Can H₇⁶⁺ as a hexagonal pyramid hold together at any size?

Nuclei 1–6 (charge 1) are at height z = 0, a from the z axis, at azimuths 0°, 60°, …, 300°; nucleus 7 (charge 1) is at (0,0,0.8a). They are held fixed. An electron in ℝ³, at distances r₁, …, r₇ from them, has H = −½Δ − 1/r₁ − … − 1/r₇ in atomic units. Does its ground energy E(a), plus the nuclear repulsion, ever fall below hydrogen's −0.5? If the charges are multiplied by t, below which t* does some size fall under the scaled atom's −0.5t²?

Bounds are rounded outwards (lower ones down, upper ones up), with coefficients of −1/a² rounded up and sizes after "up to" rounded down. The gap comes from the printed bounds.

The point group C₆v makes the sites within {1–6} equivalent. The repulsion is u/a with u = 6/1 + 6/1.28 + 6/1.73 + 3/2, which with exact distances is between 15.6 and 15.7. So H₇⁶⁺ can be bound only where B = a(−0.5 − E) exceeds u.

Large a. For any vector field F, ‖∇ψ + Fψ‖² ≥ 0 shows that E is above the least value of W = potential + ½div F − ½F². Take F radial, of size Z(1 − r²/(0.5a)²), within 0.5a of each nucleus Z, and zero elsewhere. There the other charges Z′, at distances xa, attract by at most Φ/a + Gr/a², with Φ = Σ Z′/x and G = Σ Z′/(x(x − 0.5)). So W ≥ −Z²/2 − Φ/a − Gr/a² + (Z²r²/2 − 2Zr)/(0.5a)². Minimizing over r leaves −Z²/2 − Φ/a − (2 + 0.25G/Z)²/(0.5a²). Outside, W is harmonic, and it jumps up on leaving a sphere, so it is no lower. With exact distances and Φ and G rounded up, E is above the least of these:
site 1: Φ = 2/1 + 1/1.28 + 2/1.73 + 1/2 ≈ 4.44 and G = 2/(1×0.5) + 1/(1.28×0.781) + 2/(1.73×1.23) + 1/(2×1.5) ≈ 6.28, giving −0.5 − 4.44/a − 25.5/a²;
site 7: Φ = 6/1.28 ≈ 4.69 and G = 6/(1.28×0.781) ≈ 6.01, giving −0.5 − 4.69/a − 24.6/a².

Small a. E rises with a (Lieb–Simon) from the united atom's −24.5, so B ≤ u up to a = 15.6/24 ≥ 0.65. Birman–Schwinger floors carry that on. They keep 2 shells of Sturmians a site, and overstate the attraction by giving all later shells the next one's strength, 1/3:
E(0.65) ≥ −7.87 covers a ≤ 15.6/7.37, so up to 2.1.
E(2.1) ≥ −4.57 covers a ≤ 15.6/4.07, so up to 3.8.
From 3.8 on, the large-a formula gives B ≤ 11.2 ≤ 15.6. So no size of this H₇⁶⁺ is bound. With 1 shell the steps only get to 2. It takes 2 steps with 2 shells (20 ms) and 2 steps with 3 shells (30 ms).

Charges times t, at size a/t, have t² times the energy and t³ times the repulsion, so t* = sup B/u. (Below it the cluster beats one atom and bare nuclei, though it may still break up in other ways.) The floors below use 16 shells. Between rows E rises, and a²E lies above its chord, being a minimum of functions linear in a. That gives a ceiling on B throughout the stretch from the row before. The last column, from Gaussians, is uncertified.
a | E ≥ | B ≤ | B ≤, throughout | B ≈
0.5 | −9.188 | 4.35 | 4.60 | 4.34
1 | −5.592 | 5.10 | 5.10 | 5.09
1.5 | −4.053 | 5.33 | 5.33 | 5.33
2 | −3.194 | 5.39 | 5.39 | 5.38
2.5 | −2.645 | 5.37 | 5.40 | 5.36
3 | −2.264 | 5.30 | 5.37 | 5.29
4 | −1.776 | 5.11 | 5.30 | 5.09
5 | −1.486 | 4.93 | 5.11 | 4.89
6 | −1.308 | 4.85 | 4.94 | 4.77
8 | −1.117 | 4.94 | 4.98 | 4.71
10 | −1.019 | 5.19 | 5.19 | 4.70
12 | −0.9659 | 5.60 | 5.60 | 4.69
15 | −0.9220 (large-a formula) | 6.33 | 6.33 | 4.69
Beyond 15, the large-a formula gives B ≤ 6.33. At a = 2 a Sturmian trial function has E ≤ −3.19, so B reaches 5.38. The ceiling 6.33 comes from 12 ≤ a ≤ 15, where B is really about 4.69, so most of the slack there is in the floors. So 5.38/15.7 ≤ t* ≤ 6.33/15.6, or t* is in [0.342, 0.406], a gap of 19% of the lower end.